Counting the vibrational levels of ⁴⁰Ca⁺–²⁰Ne

Let ρ = r/(3.8 Å) > 0 be the scaled separation in ⁴⁰Ca⁺–²⁰Ne, and u = 1/ρ. Without rotation, in cm⁻¹,

H = −B d²/dρ² + V, B = 0.08758, V = −94.6u⁴ − 63.2u⁶ − 536.7u⁸ + 1188.5u¹⁰ − 741.9u¹² + 151.4u¹⁴.

B belongs to the reduced mass 13.33 daltons. V was fitted to counterpoise-corrected CCSD(T) energies in a diffuse triple-zeta basis from 3.0 to 6.4 Å (rms error 0.4% of the depth), so its coefficients are not the true long-range constants. The rounded numbers define H, whose continuum starts at 0.

Bound the number N of negative eigenvalues, and the scattering length of this model. All claims are about this model, not about experiment.

Bounds on the scattering length, and figures marked "at least" or "at most", are rounded outwards (lower ones down, upper ones up).

The substitution ψ(ρ) = ρφ(u) turns ⟨H⟩/B into ∫(φ′² + qφ²)du, where bound states have φ(0) = 0, and

q = V/(Bu⁴) ≈ −1080 − 721.6u² − 6128u⁴ + 13570u⁶ − 8471u⁸ + 1729u¹⁰.

The long tail is now a finite well, since q ≥ 0 beyond u ≈ 1.20534. Bargmann's bound is the integral of u|q| over that well, about 784.65 + 380.8 + 3132.11 − 7557.65 + 5483.32 − 1354.76 = 868.47, so N ≤ 868.

The curve Au⁶ − Cu⁴ is solvable at zero energy, by u·exp(−√(A/B)u²/2) times Laguerre polynomials, and gains a level each time C/√(AB) passes 3, 7, 11, …. It lies under V for A = 160 and C = 262.5, as 167.9 − 223.2u² − 536.7u⁴ + 1188.5u⁶ − 741.9u⁸ + 151.4u¹⁰ ≥ 0. Then C/√(AB) = 70.12, so N ≤ 17.

By Sturm's oscillation theorem, N is the number of nodes of the solution of φ″ = qφ that decays into the repulsive wall; it need not vanish at u = 0. Enclose q between staircases and integrate from a point beyond which q ≥ 0. The higher staircase, started with φ = 0, raises H and can only lose nodes. The lower one, started with φ′ = 0, can only gain them. On 6 steps of 0.21, with the phase 0.21√(−q) of each step in units of π:

u | q at most | phase | nodes so far | q at least | phase | nodes so far
1.26 to 1.05 | 260 | – | 0 | −840 | 1.94 | 2
1.05 to 0.84 | −830 | 1.93 | 2 | −1680 | 2.74 | 5
0.84 to 0.63 | −1670 | 2.73 | 5 | −1770 | 2.81 | 8
0.63 to 0.42 | −1330 | 2.44 | 7 | −1680 | 2.74 | 10
0.42 to 0.21 | −1120 | 2.24 | 9 | −1340 | 2.45 | 13
0.21 to 0 | −1080 | 2.20 | 11 | −1130 | 2.25 | 15

These staircases give 11 ≤ N ≤ 15. Once the two counts agree, no level crosses zero between the staircases, and the scattering length −3.8φ′(0)/φ(0) Å lies between theirs. Starting from u = 1.5:

steps | N | scattering length (Å) | time
16 | 12 to 14 | no bound | 50 ms
64 | 13 | [−96, 76] | 200 ms
256 | 13 | [−36, 22] | 10 ms
1024 | 13 | [−12, −1] | 60 ms
4096 | 13 | [−7.9, −5.4] | 200 ms
16384 | 13 | [−6.97, −6.37] | 800 ms
65536 | 13 | [−6.75, −6.59] | 3.4 s

So ⁴⁰Ca⁺–²⁰Ne has exactly 13 vibrational levels in this model. Bargmann's integral is 66.8 times that, and the solvable curve has 4 too many. The semiclassical count, the integer part of ∫√(−q)du/π + 1/4 = 13.515, is right. Gribakin and Flambaum's estimate of the length is −124.890 tan 13.0149065π = −5.853 Å, which is too high by at least 0.73 Å. Some other isotopes, with 65536 steps:

pair | B | semiclassical | N | scattering length (Å)
⁴⁰Ca⁺–²¹Ne | 0.08484 | 13.73 | 13 | [−111.61, −111.34]
⁴²Ca⁺–²¹Ne | 0.08345 | 13.84 | 13 | [−235.18, −234.50]
⁴⁰Ca⁺–²²Ne | 0.08227 | 13.94 | 13 | [−658.8, −654.5]
⁴⁴Ca⁺–²²Ne | 0.07963 | 14.16 | 14 | [232.09, 232.77]

Gaps and ratios use the printed bounds unless stated. Intermediate decimals and uncertified values are each rounded from full precision.